Certifying the spin gap of a 2×3 ladder in the Hubbard model

The six sites have one orbital each, and the seven bonds are 1–2–3, 4–5–6, 1–4, 2–5 and 3–6. The Hamiltonian is H = −t Σ hᵢⱼ + Σ εᵢnᵢ + U Σ nᵢ↑nᵢ↓, where hᵢⱼ = Σσ (c†ᵢσ cⱼσ + h.c.) hops along a bond. Here t = 1 and U = 1, so energies are in units of t. The site energy εᵢ is −3 on sites 2 and 5, and 0 elsewhere.

For four electrons in this finite lattice model, E(S) is the lowest energy with total spin S. Which spin lies lowest, and by how much?

Bounds are rounded outwards (lower ones down, upper ones up). Gaps and percentages come from the rounded numbers.

The one-electron levels are −4.5616, −2.5616, −1, −0.4384, 1 and 1.5616, so four free electrons close a shell below a gap of 1.5616. Site by site, the frontier orbitals are (0.18, 0.66, 0.18, −0.18, −0.66, −0.18) at −2.5616 and (0.50, 0, −0.50, 0.50, 0, −0.50) at −1.

S | multiplets | free electrons | E(S) ≤ (numerical eigenvector)
0 | 105 | −14.25 | −12.827
1 | 105 | −12.68 | −11.930
2 | 15 | −8.56 | −8.561

The trial states suggest Δ = E(1) − E(0) ≈ 0.897, but a positive lower bound on Δ needs a lower bound on E(1) above −12.827. We minimize ⟨H⟩ over moments for which ⟨A†B⟩ is a positive semidefinite matrix, and verify the dual solution in interval arithmetic. The sector enters as ⟨A†Z⟩ = 0 for Z = Σnᵢ − 4 and the total Sᶻ − S and S⁺, which annihilate a multiplet's top state. Moments are averaged over the four permutations of the sites that preserve H. Rung 0 draws A and B from 1, cᵢσ, nᵢ, nᵢ↑nᵢ↓, cᵢ↑cᵢ↓ and the spins Sᵢ, and each later rung adds a family, all together with adjoints, spin-rotated images and i ↔ j.

rung | added | moments | seconds | E(0) ≥ | E(1) ≥ | Δ ≥ | Δ ≤
0 | – | 42 and 72 | 0.1 | −12.929 | −12.197 | 0.630 | 0.999
1 | nᵢ↓cᵢ↑ on the 6 sites | 56 and 100 | 0.1 | −12.836 | −11.948 | 0.879 | 0.906
2 | Sᶻᵢcⱼ↑ + S⁻ᵢcⱼ↓ on the 7 bonds | 107 and 209 | 0.2 | −12.829 | −11.937 | 0.890 | 0.899

Rung 0 is the first to prove Δ > 0, and the last bracket is 1.0% as wide as the expected gap. For the other spins, a certified diagonalization gives E(2) ≥ −8.562. So the ground state is a singlet, and these bounds put every other spin at least 0.890 higher. Here the sectors are small enough for verified Cholesky factorizations of H − E. With the numerical eigenvectors they give −12.8272 ≤ E(0) ≤ −12.8271 and −11.9310 ≤ E(1) ≤ −11.9309, so 0.8961 ≤ Δ ≤ 0.8963. The differences of each rung's two lower bounds, 0.888 and 0.892 from rung 1 on, are only estimates. At rung 2, a rotation-invariant mixture with only ⟨S²⟩ ≥ 2 has 107 moments and gives E(1) ≥ −12.700, a loss of 0.763. Keeping Sᶻ = 1 but dropping the condition on S⁺ gives −11.937, with no loss at these digits.

Some uncertified moments at rung 2, beside the symmetry-averaged trial states', are:

moment | S = 0, optimum | S = 0, trial | S = 1, optimum | S = 1, trial
⟨Sᶻ₁⟩ | 0.000 | 0.000 | 0.144 | 0.144
⟨Sᶻ₂⟩ | 0.000 | 0.000 | 0.212 | 0.212
⟨h₁₂⟩ | 1.105 | 1.105 | 0.785 | 0.785
⟨h₁₄⟩ | 0.002 | 0.001 | 0.589 | 0.587
⟨h₂₅⟩ | 0.004 | 0.002 | 0.821 | 0.823
electrons per orbital at −4.5616 | 1.988 | 1.988 | 1.991 | 1.992
electrons per orbital at −2.5616 | 1.984 | 1.986 | 0.999 | 0.999
electrons per orbital at −1.0000 | 0.001 | 0.001 | 0.998 | 1.000
electrons per orbital at −0.4384 | 0.015 | 0.013 | 0.010 | 0.007

For other values of U the first rungs give these lower bounds on Δ.

U | E(0) ≤ | E(1) ≤ | difference | rung 1 | rung 2
−8 | −28.733 | −19.981 | 8.752 | 8.548 | 8.694
−2 | −17.527 | −14.366 | 3.161 | 3.122 | 3.147
2 | −11.630 | −11.264 | 0.366 | 0.288 | 0.338
4 | −10.177 | −10.265 | −0.088 | −0.412 | −0.202
8 | −9.318 | −9.373 | −0.055 | −0.773 | −0.289
16 | −8.865 | −8.931 | −0.066 | −0.921 | −0.343